Bound states of a waveguide link with two leads

← A · · B · · ·
· C · D E F G H
I J K L · M · ·
· N · O · P Q ·
· · · · · · ↓ ·

A to Q are unit squares. Each arrow continues its row or column to infinity. With hard walls, bound the eigenvalues λₙ of −∇² below the continuum.

Bounds are rounded outwards (lower ones down, upper ones up). Gaps and binding energies come from the printed numbers.

The leads are 1 wide, so the continuum's edge is π² = 9.869604. Cutting off the leads and separating these pieces, with Neumann conditions on all sides that aren't entirely wall, can only lower any level that lies below the edge:

piece | size | hard on | levels/π²
A | 1×1 | right, top | (1/2)² + (1/2)² = 1/2; too high: (1/2)² + (3/2)² = 5/2
BE | 1×2 | bottom, top | 0 + (1/2)² = 1/4; too high: 0 + 1 = 1
C, M | 1×1 | left, right | too high: 1 + 0 = 1
D | 1×1 | left, top | (1/2)² + (1/2)² = 1/2; too high: (1/2)² + (3/2)² = 5/2
F | 1×1 | top | 0 + (1/2)² = 1/4; too high: 1 + (1/2)² = 5/4
GH | 2×1 | right, bottom, top | too high: (1/4)² + 1 = 17/16
I | 1×1 | left, bottom, top | too high: (1/2)² + 1 = 5/4
J | 1×1 | no side | 0 + 0 = 0; too high: 0 + 1 = 1
K | 1×1 | bottom, top | too high: 0 + 1 = 1
L | 1×1 | right | (1/2)² + 0 = 1/4; too high: (1/2)² + 1 = 5/4
N, O | 1×1 | left, right, bottom | too high: 1 + (1/2)² = 5/4
PQ | 2×1 | left, right | (1/2)² + 0 = 1/4; too high: 1 + 0 = 1

With seven values below 1, at most seven levels lie there. Hard walls around DEFGH give 26/25, too high to show binding.

Cut each lead off. A hard wall at the cut raises the levels. A Robin wall with the coefficient κ = √(t − ε), where t is that lead's threshold, can only lower any level that lies below the energy ε. With ε at the edge, finite elements (Lehmann–Goerisch from below, Ritz from above) bracket the count:

lead kept, in widths | Robin levels ≥ | hard levels ≤ | count | time
0 | 6.513, 7.041, 7.676, 7.980, 8.362, 9.327, 11.53 | 6.537, 7.053, 7.916, 9.147, 9.850, 11.63 | 5 to 6 | 0.7 s
1/2 | 6.527, 7.049, 7.892, 8.385, 9.005, 9.346, 11.23 | 6.531, 7.052, 7.907, 8.795, 9.443, 10.02 | 5 to 6 | 0.7 s
3/2 | 6.529, 7.049, 7.899, 8.547, 9.232, 9.365, 10.56 | 6.530, 7.051, 7.902, 8.589, 9.363, 9.428, 11.42 | 6 | 0.9 s

Putting ε at each level gives the lower bounds below, and trial tails that decay at the rate κ give the upper ones. Binding is the edge minus the upper bound.

n | κ | lower | upper | binding/edge | gap/binding
1 | 1.827 | 6.52926 | 6.52952 | 33.8% | 0.0078%
2 | 1.678 | 7.04977 | 7.05026 | 28.6% | 0.017%
3 | 1.402 | 7.90054 | 7.90080 | 19.9% | 0.013%
4 | 1.14 | 8.56691 | 8.56754 | 13.2% | 0.048%
5 | 0.7551 | 9.29906 | 9.29924 | 5.78% | 0.032%
6 | 0.7005 | 9.37840 | 9.37865 | 4.97% | 0.051%

So exactly six levels lie below the edge. The maps give the trial probabilities in percent (uncertified), with the sign of ψ, or ± where both signs matter.

n = 1, with under 1% in the leads:
 · <1  ·  · <1  ·  ·  ·
 ·  8  ·  1 <1 <1 <1 <1
 7 64 10  3  · <1  ·  ·
 ·  7  · <1  · <1 <1  ·

n = 2, with under 1% in the leads:
  ·  <1   ·   ·  +6   ·   ·   ·
  ·  <1   · +13 +35 +25  +2  <1
 <1  −2  +1  +9   ·  +5   ·   ·
  ·  <1   ·  +1   ·  +1  <1   ·

n = 3, with under 1% in the leads:
  ·  <1   ·   ·  <1   ·   ·   ·
  ·  <1   · +11  ±3 −18  −3  <1
 <1  −2  +8 +39   ·  −7   ·   ·
  ·  <1   ·  +5   ·  −3  −1   ·

n = 4, with 12% in the leads:
  ·  <1   ·   ·  −1   ·   ·   ·
  ·  <1   ·  <1  −5  −1  <1  <1
 <1  <1  +1  +4   ·  +7   ·   ·
  ·  <1   ·  +1   · +33 +35   ·

n = 5, with 30% in the leads:
  · +42   ·   ·  +1   ·   ·   ·
  · +14   ·  +1  +3  −3  −1  <1
 <1  −1  −1  −1   ·  −1   ·   ·
  ·  <1   ·  <1   ·  <1  +1   ·

n = 6, with 8% in the leads:
  ·  −6   ·   ·  +6   ·   ·   ·
  ·  −1   ·  +6 +20 −17  −9  −1
 <1  +1  −3  −9   ·  −6   ·   ·
  ·  <1   ·  −2   ·  +1  +4   ·